Order of two Bloch levels at k = (0, 1/2, 1) in a rhombohedral lattice with space group R3̄

A particle in the infinite continuum has H = −∇² + V, with

V = 0.5 C₁ − 0.4 C₂ + 0.2 C₃
C₁ = cos(x + z) + cos(y − z) + cos(x − y − z)
C₂ = cos(x − 2z) + cos(y + 2z) + cos(x − y + 2z)
C₃ = cos(2x − y + 3z) + cos(x − 2y − 3z) + cos(x + y − 3z)

The coordinates are the phases bᵢ·r of the conventional cell's reciprocal basis, so ∇² = ∂x² + ∂x∂y + ∂y² + 0.25∂z², with energies in units of ħ²b₁²/2m. Reciprocal vectors G = (h, j, l) have integer entries with j + l − h divisible by 3, and |G|² = h² + hj + j² + 0.25l².

At Bloch vector k = (0, 1/2, 1), sector A is even under (x, y, z) → (−x, −y, −z). Sector B is odd under (−x, −y, −z). Bound their lowest levels, E_A and E_B, and Δ = E_B − E_A.

Bounds are rounded outwards (lower ones down, upper ones up), and each term in a sum's upper bound is rounded up. Percentages and bounds on Δ come from the printed numbers.

Term by term, V ≥ v = −(0.5×3 + 0.4×3 + 0.2×3) = −3.3.

Sector A has symmetrized waves of kinetic energy 0.5, 0.75, 1.25, …, of which 16 are needed.

function | kinetic energy t | mean square
f₁ = cos(y/2 + z) | 0.5 | 1/2
f₂ = cos(x − y/2) | 0.75 | 1/2
f₃ = cos(y/2 − 2z) | 1.25 | 1/2
f₄ = cos(x + y/2 − z) | 2 | 1/2
f₅ = cos(x − 3y/2 + z) | 2 | 1/2
f₆ = cos(3y/2) | 2.25 | 1/2
f₇ = cos(x + y/2 + 2z) | 2.75 | 1/2
f₈ = cos(x − 3y/2 − 2z) | 2.75 | 1/2
f₉ = cos(x − y/2 + 3z) | 3 | 1/2
f₁₀ = cos(x − y/2 − 3z) | 3 | 1/2
f₁₁ = cos(2x − 3y/2 + 2z) | 4.25 | 1/2
f₁₂ = cos(3y/2 + 3z) | 4.5 | 1/2
f₁₃ = cos(x + 3y/2 − 2z) | 5.75 | 1/2
f₁₄ = cos(x + y/2 − 4z) | 5.75 | 1/2
f₁₅ = cos(2x − y/2 + 4z) | 7.25 | 1/2
f₁₆ = cos(x − 5y/2 − 4z) | 8.75 | 1/2

C₁f₁ = f₂ + (1/2) f₃ + (1/2) f₆ + (1/2) f₇ + (1/2) f₈
C₂f₁ = (1/2) f₁ + (1/2) f₄ + (1/2) f₅ + (1/2) f₉ + (1/2) f₁₀ + (1/2) f₁₂
C₃f₁ = (1/2) f₈ + (1/2) f₁₁ + (1/2) f₁₃ + (1/2) f₁₄ + (1/2) f₁₅ + (1/2) f₁₆
Vf₁ = −0.2 f₁ + 0.5 f₂ + 0.25 f₃ − 0.2 f₄ − 0.2 f₅ + 0.25 f₆ + 0.25 f₇ + 0.35 f₈ − 0.2 f₉ − 0.2 f₁₀ + 0.1 f₁₁ − 0.2 f₁₂ + 0.1 f₁₃ + 0.1 f₁₄ + 0.1 f₁₅ + 0.1 f₁₆

So f₁ has energy θ = 0.5 − 0.2 = 0.3, and squared couplings (after normalization) w₂ = 0.5² = 0.25, w₃ = 0.25² = 0.0625, w₄ = 0.2² = 0.04, w₅ = 0.2² = 0.04, w₆ = 0.25² = 0.0625, w₇ = 0.25² = 0.0625, w₈ = 0.35² = 0.1225, w₉ = 0.2² = 0.04, w₁₀ = 0.2² = 0.04, w₁₁ = 0.1² = 0.01, w₁₂ = 0.2² = 0.04, w₁₃ = 0.1² = 0.01, w₁₄ = 0.1² = 0.01, w₁₅ = 0.1² = 0.01 and w₁₆ = 0.1² = 0.01. Orthogonal to f₁, H ≥ t + v ≥ 0.75 − 3.3 = −2.55. By the Schur complement, any E below −2.55 with Σ w/(t + v − E) ≤ θ − E is a lower bound. At E = −2.65 the sum is 0.25/0.1 + 0.0625/0.6 + 0.08/1.35 + 0.0625/1.6 + 0.185/2.1 + 0.08/2.35 + 0.01/3.6 + 0.04/3.85 + 0.02/5.1 + 0.01/6.6 + 0.01/8.1 ≤ 2.500 + 0.105 + 0.060 + 0.040 + 0.089 + 0.035 + 0.003 + 0.011 + 0.004 + 0.002 + 0.002 = 2.851, and θ − E = 2.95, so E_A ≥ −2.65. Temple's inequality gives nothing from f₁, since −2.55, the bound on the sector's second level, doesn't exceed θ. V averages 0 in f₂, so f₁ + u f₂ has energy (0.3 + u + 0.75 u²)/(1 + u²), and u = −0.65 gives E_A ≤ −0.02.

Sector B starts at t = 0.5, 0.75, 1.25, …, of which 15 are needed.

function | t | mean square
g₁ = sin(y/2 + z) | 0.5 | 1/2
g₂ = sin(y/2 − 2z) | 1.25 | 1/2
g₃ = sin(x + y/2 − z) | 2 | 1/2
g₄ = sin(x − 3y/2 + z) | 2 | 1/2
g₅ = sin(3y/2) | 2.25 | 1/2
g₆ = sin(x + y/2 + 2z) | 2.75 | 1/2
g₇ = sin(x − 3y/2 − 2z) | 2.75 | 1/2
g₈ = sin(x − y/2 + 3z) | 3 | 1/2
g₉ = sin(x − y/2 − 3z) | 3 | 1/2
g₁₀ = sin(2x − 3y/2 + 2z) | 4.25 | 1/2
g₁₁ = sin(3y/2 + 3z) | 4.5 | 1/2
g₁₂ = sin(x + 3y/2 − 2z) | 5.75 | 1/2
g₁₃ = sin(x + y/2 − 4z) | 5.75 | 1/2
g₁₄ = sin(2x − y/2 + 4z) | 7.25 | 1/2
g₁₅ = sin(x − 5y/2 − 4z) | 8.75 | 1/2

C₁g₁ = −(1/2) g₂ + (1/2) g₅ + (1/2) g₆ − (1/2) g₇
C₂g₁ = −(1/2) g₁ + (1/2) g₃ − (1/2) g₄ + (1/2) g₈ − (1/2) g₉ + (1/2) g₁₁
C₃g₁ = (1/2) g₇ − (1/2) g₁₀ + (1/2) g₁₂ − (1/2) g₁₃ + (1/2) g₁₄ − (1/2) g₁₅
Vg₁ = 0.2 g₁ − 0.25 g₂ − 0.2 g₃ + 0.2 g₄ + 0.25 g₅ + 0.25 g₆ − 0.15 g₇ − 0.2 g₈ + 0.2 g₉ − 0.1 g₁₀ − 0.2 g₁₁ + 0.1 g₁₂ − 0.1 g₁₃ + 0.1 g₁₄ − 0.1 g₁₅

Here θ = 0.5 + 0.2 = 0.7, and w₂ = 0.25² = 0.0625, w₃ = 0.2² = 0.04, w₄ = 0.2² = 0.04, w₅ = 0.25² = 0.0625, w₆ = 0.25² = 0.0625, w₇ = 0.15² = 0.0225, w₈ = 0.2² = 0.04, w₉ = 0.2² = 0.04, w₁₀ = 0.1² = 0.01, w₁₁ = 0.2² = 0.04, w₁₂ = 0.1² = 0.01, w₁₃ = 0.1² = 0.01, w₁₄ = 0.1² = 0.01 and w₁₅ = 0.1² = 0.01. E must stay below 0.75 − 3.3 = −2.55. At E = −2.56 the sum is 0.0625/0.51 + 0.08/1.26 + 0.0625/1.51 + 0.085/2.01 + 0.08/2.26 + 0.01/3.51 + 0.04/3.76 + 0.02/5.01 + 0.01/6.51 + 0.01/8.01 ≤ 0.123 + 0.064 + 0.042 + 0.043 + 0.036 + 0.003 + 0.011 + 0.004 + 0.002 + 0.002 = 0.330, and θ − E = 3.26, so E_B ≥ −2.56. Temple fails, as −2.55 ≤ θ. V averages 0 in g₂, so g₁ + u g₂ has energy (0.7 − 0.5 u + 1.25 u²)/(1 + u²), and u = 0.39 gives E_B ≤ 0.61.

So far −2.54 ≤ Δ ≤ 3.26, which leaves the order open. Now let P project on a sector's n functions of least kinetic energy, listed above or not. Ritz's upper bound ignores the rest. Schur's lower bound keeps the couplings to them, but lowers V to −3.3 among them. Aronszajn's lowers W = V + 3.3 ≥ 0 to WP(PWP)⁻¹PW, and also bounds the second level, which Temple's inequality needs.

sector | n | Ritz (upper) | Schur | Aronszajn | Temple | (upper − best lower)/splitting | time
A | 1 | 0.30 | −2.65 | −2.56 | no bound | 286% | 4 ms
A | 3 | −0.15 | −1.65 | −1.45 | no bound | 130% | 4 ms
A | 8 | −0.41 | −0.99 | −0.87 | −6.63 | 46% | 5 ms
A | 19 | −0.564 | −0.630 | −0.621 | −0.728 | 5.7% | 24 ms
A | 43 | −0.5987 | −0.6039 | −0.6036 | −0.6250 | 0.49% | 45 ms
A | 98 | −0.602477 | −0.602577 | −0.602574 | −0.603460 | 0.0097% | 43 ms
A | 219 | −0.60256146 | −0.60256193 | −0.60256192 | −0.60256954 | 4.6×10⁻⁵% | 0.2 s
B | 1 | 0.70 | −2.56 | −2.56 | no bound | 326% | 6 ms
B | 3 | 0.61 | −1.38 | −1.33 | no bound | 194% | 7 ms
B | 8 | 0.50 | −0.54 | −0.44 | no bound | 94% | 7 ms
B | 19 | 0.425 | 0.368 | 0.373 | −3.165 | 5.2% | 9 ms
B | 43 | 0.4008 | 0.3980 | 0.3982 | 0.1767 | 0.26% | 18 ms
B | 98 | 0.398923 | 0.398853 | 0.398855 | 0.388052 | 0.0068% | 41 ms
B | 219 | 0.39886608 | 0.39886570 | 0.39886571 | 0.39876095 | 3.7×10⁻⁵% | 0.2 s

Hence 1.00142717 ≤ Δ ≤ 1.00142800, and A is lower. Among all the levels at this k (uncertified), E_A is band 1 and E_B is band 2.

First-order perturbation theory gives Δ = 0.4. Second order gives 0.3 − 0.25/0.25 − 0.0625/0.75 − 0.08/1.5 − 0.0625/1.75 − 0.185/2.25 − 0.08/2.5 − 0.01/3.75 − 0.04/4 − 0.02/5.25 − 0.01/6.75 − 0.01/8.25 ≈ −1.006 for A, which is provably too low, by about 40% of |Δ|. For B it gives 0.7 − 0.0625/0.75 − 0.08/1.5 − 0.0625/1.75 − 0.085/2.25 − 0.08/2.5 − 0.01/3.75 − 0.04/4 − 0.02/5.25 − 0.01/6.75 − 0.01/8.25 ≈ 0.439, which is provably too high, by about 4.0% of |Δ|.

Against E_B ≈ 0.3989, at n = 8 the Ritz value, 0.4989, is 0.1000 too high and the Schur bound, −0.5349, is 0.9338 too low. The omitted part of the state has mean kinetic energy 3.8 and mean potential −0.6 (uncertified), where the bound assumes −3.3. Giving every omitted function the least of their kinetic energies, 3, makes the Schur bound −0.6764, which multiplies its error by 1.2.